Weighted cluster bounds for the Hubbard model on the Lieb ladder at n = 1/2

Spin-½ electrons move on an infinite one-dimensional lattice with sites A, B, C, D and E in each cell. Each cell's bonds, with the far end's cell offset in brackets, are of two types:
  α: A–C, B–D, C–A(1), D–B(1)
  β: A–E, B–E
Coordination numbers are 3 for A and B, and 2 for C, D and E.

  H = −Σ_bonds t T_ij + Σ_sites U d_i,

with T_ij = Σ_σ (c†_iσ c_jσ + h.c.), n_i = n_i↑ + n_i↓ and d_i = n_i↑ n_i↓. Here t = 1 and U = 4. There are n = 1/2 electrons per site, or 5/2 per cell, and e is the ground-state energy per site. How well do clusters of 2 to 8 sites, and stars, bound e from below?

Bounds are rounded outwards (lower ones down, upper ones up), and levels are rounded down unless marked “about”. Unless stated otherwise, gaps and percentages come from the printed numbers.

Single bonds. Sharing each site's terms equally among its bonds writes H − μ Σ n_i, with μ = −1, as a sum of two-site operators h.
  α, 4 per cell (1 = A, 2 = C): h = −T_12 + (4/3) d_1 + 2 d_2 + (1/3) n_1 + 0.5 n_2. Its covalent and two ionic singlets form [[5/6, −√2, −√2], [−√2, 2, 0], [−√2, 0, 3]]. With N = 0 to 4 electrons the lowest levels are 0, 5/12 − (1/12)√145 ≥ −0.5868, −0.5258, 11/6 and 5.
  β, 2 per cell (1 = A, 2 = E): the same h as α.
A cell has ⟨Σ n_i⟩ = 2.5, so e ≥ [4 × (−0.5868) + 2 × (−0.5868) − 1 × 2.5]/5 ≥ −1.2042.

Stars. Give each site its own terms, with μ = −0.4, and half of each of its bonds. Its neighbours then enter through a single orbital 2, with hopping ½√(Σt²).
  A and B: Σt² = 3 × 1², so h = −√0.75 T_12 + 4 d_1 + 0.4 n_1, with lowest levels 0, 0.2 − 0.1√79 ≥ −0.6889, −1.1530, 2.6 − 0.1√559 ≥ 0.2356 and 4.8 for N = 0 to 4.
  C and D: Σt² = 2 × 1², so h = −√0.5 T_12 + 4 d_1 + 0.4 n_1, with lowest levels 0, 0.2 − 0.3√6 ≥ −0.5349, −0.8941, 2.6 − 0.1√534 ≥ 0.2891 and 4.8 for N = 0 to 4.
  E: Σt² = 2 × 1², so h = −√0.5 T_12 + 4 d_1 + 0.4 n_1, with lowest levels 0, 0.2 − 0.3√6 ≥ −0.5349, −0.8941, 2.6 − 0.1√534 ≥ 0.2891 and 4.8 for N = 0 to 4.
So e ≥ [2 × (−1.1530) + 2 × (−0.8941) − 0.8941 − 0.4 × 2.5]/5 ≥ −1.1977.

Upper bounds come from trial states. Uncorrelated sites, filled at random so as to minimize just the on-site terms, have energy 0. A Hartree–Fock state in a doubled cell (local spins up to 0.17, a net spin of 0.05 per site, densities that differ by up to 0.07 on equivalent sites) gives e ≤ −0.7540. Matrix-product states of bond dimension 16, 40 and 100 give e ≤ −0.8029, −0.8239 and −0.8336. A gap is the distance from a lower bound to −0.8336, relative to the energy 0.8336 gained over the uncorrelated sites.

Anderson's clusters. Averaging a ground state over the lattice's symmetries keeps its energy and gives equivalent terms equal means. The equivalent sites are A ~ B and C ~ D. So if a cluster operator h has the same total coefficient, for each type of term, as one cell of H − μ Σ n_i, then 5e − 2.5μ = ⟨h⟩, which is at least the lowest level λ of h over all sectors of particle number and Sᶻ. Each bound has its own best μ, and a cluster's means refer to a mixture of the lowest states of h with the right density. The table gives the lower bound on e when each total is shared equally, and when the shares are optimized. Sites are named by position, so B1 is site B of cell 1.
row | sites | shape | bonds | largest sector | equal weights | optimized | gap | seconds
(a) | A0 C0 E0 | path | 1α 1β | 9 | −1.0752 | −1.0752 | 29% | <0.1
(b) | A0 B0 C0 E0 | path | 1α 2β | 36 | −1.2113 | −1.0730 | 29% | 0.1
(c) | C0 A1 C1 E1 | star | 2α 1β | 36 | −1.0510 | −1.0510 | 26% | <0.1
(d) | A0 B0 C0 D0 E0 | path | 2α 2β | 100 | −1.0321 | −1.0321 | 24% | <0.1
(e) | C0 A1 B1 C1 E1 | tree | 2α 2β | 100 | −1.0913 | −0.9963 | 20% | 0.1
(f) | C0 D0 A1 B1 C1 E1 | tree | 3α 2β | 400 | −1.0147 | −0.9892 | 19% | 0.4
(g) | A0 C0 A1 B1 C1 E1 | tree | 3α 2β | 400 | −1.0149 | −0.9351 | 12% | 0.5
(h) | C0 D0 A1 B1 C1 D1 E1 | tree | 4α 2β | 1225 | −0.9655 | −0.9655 | 16% | 0.4
(i) | A0 C0 A1 B1 C1 E1 A2 | tree | 4α 2β | 1225 | −0.9587 | −0.9078 | 8.9% | 1
(j) | A0 B0 C0 D0 E0 A1 B1 E1 | 8-ring | 4α 4β | 4900 | −0.9404 | −0.9404 | 13% | 2
(k) | A0 C0 D0 A1 B1 C1 D1 E1 | tree | 5α 2β | 4900 | −0.9985 | −0.9293 | 11% | 10
With equal weights (b), (e) and (k) each lose to some smaller cluster. Optimized, (g) with 6 sites beats every equal-weight row. At equal size, optimized (k) beats (j) despite having fewer bonds.

Number the sites as listed, from 1. Row (b) has bonds α 13, β 14 24. Its optimized weights, at μ = −1.4, round to
  h = −4 T_13 − 1.78 T_14 − 0.22 T_24 + 8.2 d_1 − 0.2 d_2 + 8 d_3 + 4 d_4 + 2.7 n_1 + 0.1 n_2 + 2.8 n_3 + 1.4 n_4.
With 0, 1, 2, … electrons the lowest levels are about 0.00, −1.79, −1.864, −1.875, −1.69, 1.36, 6.92, 18.98, 34.00. The proved minimum gives e ≥ [−1.8750 − 1.4 × 2.5]/5 = −1.0750. A separate certificate, not shown, has less rounded coefficients, and its own minimum over all particle numbers gives −1.0730.

Row (f) has bonds α 13 24 35, β 36 46. Its optimized weights, at μ = −1.19, round to
  h = −3.58(T_13 + T_35)/2 − 0.42 T_24 − 1.13 T_36 − 0.87 T_46 + 7.18 d_3 + 0.82 d_4 + 8.08(d_1 + d_5)/2 − 0.08 d_2 + 4 d_6 + 1.82 n_3 + 0.56 n_4 + 2(n_1 + n_5)/2 + 0.38 n_2 + 1.19 n_6.
The levels are about 0.00, −1.41, −1.973, −1.971, −1.90, −1.21, −0.36, 1.67, 4.31, 8.81, 13.93, 21.46, 31.90. The proved minimum gives e ≥ [−1.9731 − 1.19 × 2.5]/5 ≥ −0.9897. A separate certificate with less rounded coefficients gives −0.9892.

Row (g) has bonds α 12 23 35, β 36 46. Its optimized weights, at μ = −0.72, round to
  h = −1.15 T_12 − 2.1 T_23 − 0.75 T_35 − 1.43 T_36 − 0.57 T_46 + 0.77 d_1 + 7.19 d_3 + 0.04 d_4 + 6.79 d_2 + 1.21 d_5 + 4 d_6 + 0.33 n_1 + 0.91 n_3 + 0.2 n_4 + 1.57 n_2 − 0.13 n_5 + 0.72 n_6.
The levels are about 0.00, −1.84, −2.79, −2.875, −2.879, −2.82, −2.31, −1.21, 0.22, 3.15, 8.02, 16.60, 27.20. The proved minimum gives e ≥ [−2.8794 − 0.72 × 2.5]/5 ≥ −0.9359. A separate certificate with less rounded coefficients gives −0.9351.

Row (i) has bonds α 12 23 35 57, β 36 46. In its certificate, at μ = −0.86, h is the sum over rows of the coefficient times the average of the operators.
operators | equal share | mean at equal shares (uncertified) | optimized coefficient, rounded
T_ij on α bonds, total −4:
  T_12, T_57 | 1/2 | 0.87 | −1.23
  T_23, T_35 | 1/2 | 0.87 | −2.77
T_ij on β bonds, total −2:
  T_36 | 1/2 | 0.87 | −1.38
  T_46 | 1/2 | 0.87 | −0.62
d_i on A and B, total 8:
  d_1, d_7 | 1/2 | 0.01 | 0.31
  d_3 | 1/4 | 0.09 | 7.53
  d_4 | 1/4 | 0.01 | 0.16
n_i on A and B, total 1.72:
  n_1, n_7 | 1/2 | 0.51 | 0.53
  n_3 | 1/4 | 0.74 | 0.92
  n_4 | 1/4 | 0.51 | 0.27
The terms that leave no choice add 8(d_2 + d_5)/2 + 4 d_6 + 1.72(n_2 + n_5)/2 + 0.86 n_6.
The levels are about 0.00, −1.61, −2.370, −2.390, −2.388, −2.28, −2.17, −1.61, −0.91, 0.89, 2.98, 7.47, 12.11, 18.94, 28.60. The proved minimum gives e ≥ [−2.3898 − 0.86 × 2.5]/5 ≥ −0.9080. A separate certificate with less rounded coefficients gives −0.9078. Equal weights let ⟨n_3⟩ exceed ⟨n_4⟩ by 0.23, and the optimum brings both to about 0.58.

Reweighting (i) gains 0.0509, or 41% of its gap at equal weights. By the unrounded bounds of separate runs, reweighting only d_i gives 47% of that gain, only n_i gives 23% and only T_ij gives under 1%. Reweighting all but d_i gives 42%, all but n_i gives 90% and all but T_ij gives 48%.

The gap 0.0742 of (i) splits among the terms of H by the difference of their uncertified means:
term | coefficient per site | mean in the bound | in the best trial state | part of the gap
T_ij on α bonds | −0.8 | 0.8270 | 0.7945 | 0.0260
T_ij on β bonds | −0.4 | 0.8270 | 0.7182 | 0.0435
d_i on A and B | 1.6 | 0.0297 | 0.0336 | 0.0062
d_i on C and D | 1.6 | 0.0155 | 0.0165 | 0.0016
d_i on E | 0.8 | 0.0155 | 0.0114 | −0.0033
These approximate parts add up to 0.0740.

Result: −0.9078 ≤ e ≤ −0.8336, a gap of 8.9%. The lower bound comes from the separate certificate for row (i). The best mean-field energy found, −0.7540, is too high by 0.0796 to 0.1538.